The second electron miniband of an InAs/InP superlattice with seven layers in 20.5 nm

At zero in-plane momentum, an electron's envelope u(z) has H = −(d/dz) p (d/dz) + V, with p = (38.1/m) meV nm² for a relative mass m. These model layers repeat without end:

layer | material | d (nm) | V (meV) | m
1 | InP | 1 | 600 | 0.08
2 | InAs | 5 | 0 | 0.023
3 | InP | 3.5 | 600 | 0.08
4 | InAs | 3.5 | 0 | 0.023
5 | InAs0.5P0.5 | 1.5 | 300 | 0.05
6 | InP | 2.5 | 600 | 0.08
7 | InAs | 3.5 | 0 | 0.023

Enclose miniband 2 for all Bloch vectors, in meV.

All bounds are rounded outwards (lower ones down, upper ones up). Widths, gaps and percentages come from the printed bounds.

A free (Neumann) cut lets u jump, so it can only lower the levels. A hard (Dirichlet) one forces u = 0, and can only raise them. Neither leaves any dependence on the Bloch vector. Cutting all seven interfaces leaves boxes with levels V + p(jπ/d)², from j = 0 if free and j = 1 if hard. Here p ≈ 476.25, 1657, 476.25, 1657, 762, 476.25, 1657 and pπ²/d² ≈ 4700, 654, 384, 1335, 3343, 752, 1335. Rounded outwards, the free levels start 0, 0, 0 and the hard ones 654, 984, 1335.

Cutting through the middles of layers 1, 3 and 6 leaves three wells.

between layers | lowest free levels ≥ | lowest hard levels ≤
1 and 3 | 111.4, 627.6 | 201.0, 949.1
3 and 6 | 183.5 | 201.3, 883.4
6 and 1 | 150.6, 897.3 | 319.1

Sorted, these put miniband 2 in [150.6, 201.3] and miniband 3 above 183.5, which doesn't separate them.

Each level is certified by a count. A layer's solution with end values u and w gives ⟨H − E⟩ = a(u² + w²) − 2buw, where q = √(|E − V|/p), a = pq cot qd and b = pq/sin qd (hyperbolic if E < V). Adding these forms gives an exact Schur complement, a cyclic matrix in which neighbouring interfaces couple by −b (the last by +b if u is antiperiodic). So the levels below E number Σ ⌊qd/π⌋, over layers with E > V, plus that matrix's negative pivots (Wittrick–Williams).

By Floquet theory the bottom of miniband 2 is the second antiperiodic level. At E = 190.6, with p and q unrounded in the later columns:

layer | E − V | q | qd | a | b
1 | −409.4 | 0.9272 | 0.927 | 605.49 | 414.29
2 | 190.6 | 0.3392 | 1.696 | −70.74 | 566.34
3 | −409.4 | 0.9272 | 3.245 | 442.90 | 34.46
4 | 190.6 | 0.3392 | 1.187 | 226.76 | 605.93
5 | −109.4 | 0.3789 | 0.568 | 561.56 | 481.65
6 | −409.4 | 0.9272 | 2.318 | 450.21 | 87.82
7 | 190.6 | 0.3392 | 1.187 | 226.76 | 605.93

From the interface before layer 1, the diagonal is 832.25, 534.75, 372.16, 669.66, 788.32, 1011.77, 676.97 and the corner entry 605.93. These rounded entries have pivots 832, 329, −604, 672, 242, 51.8, 17.5, of the same signs as the exact ones, so the count is 0 + 1 = 1 and the bottom is above 190.6.

The top of miniband 2 is the second periodic level. At E = 192.8:

layer | E − V | q | qd | a | b
1 | −407.2 | 0.9247 | 0.925 | 604.827 | 414.592
2 | 192.8 | 0.3412 | 1.706 | −76.755 | 570.323
3 | −407.2 | 0.9247 | 3.236 | 441.737 | 34.673
4 | 192.8 | 0.3412 | 1.194 | 223.592 | 607.759
5 | −107.2 | 0.3751 | 0.563 | 560.502 | 482.158
6 | −407.2 | 0.9247 | 2.312 | 449.108 | 88.144
7 | 192.8 | 0.3412 | 1.194 | 223.592 | 607.759

From the interface before layer 1, the diagonal is 828.419, 528.072, 364.982, 665.329, 784.094, 1009.610, 672.700 and the corner entry −607.759. These rounded entries have pivots 828, 321, −650, 667, 230, 0.88, −866, of the same signs as the exact ones, so the count is 0 + 2 = 2 and the top is below 192.8.

Bisecting on the same count gives the levels for each choice of cut:

cut at | bottom ≥ | top ≤ | excess over the last row's width | time
every interface | 0 | 984 | 4.8×10⁴% | –
every barrier | 150.6 | 201.3 | 2398% | 0.3 s
middle of layer 1 only | 161.1 | 199.3 | 1782% | 51 ms on average
middle of layer 2 only | 148.5 | 216.4 | 3245% | –
middle of layer 3 only | 186.5 | 196.9 | 412% | –
middle of layer 4 only | 174.8 | 249.8 | 3595% | –
middle of layer 5 only | 139 | 251 | 5417% | –
middle of layer 6 only | 188.51 | 195.92 | 265% | –
middle of layer 7 only | 188.01 | 192.73 | 133% | –
no cut | 190.69 | 192.72 | – | 90 ms

The free cut in layer 1 loses about 30 at the bottom. Adding γu² just after it and subtracting γu² just before it changes nothing in the uncut crystal, but makes the bound 190.31 at γ = −580, 190.69 at γ = −1200 and 190.47 at γ = −2300 meV nm. These γ are chosen from the uncut crystal's edge state, as about half, once and twice its p(du/dz)/u ≈ −1165 there.

With no cut, the bottom is also at most 190.70 and the top at least 192.71, so the width lies in [2.01, 2.03]. Miniband 1 ends in [129.43, 129.44], so the gap below lies in [61.25, 61.27]. Miniband 3 starts in [250.24, 250.25], so the gap above lies in [57.52, 57.54].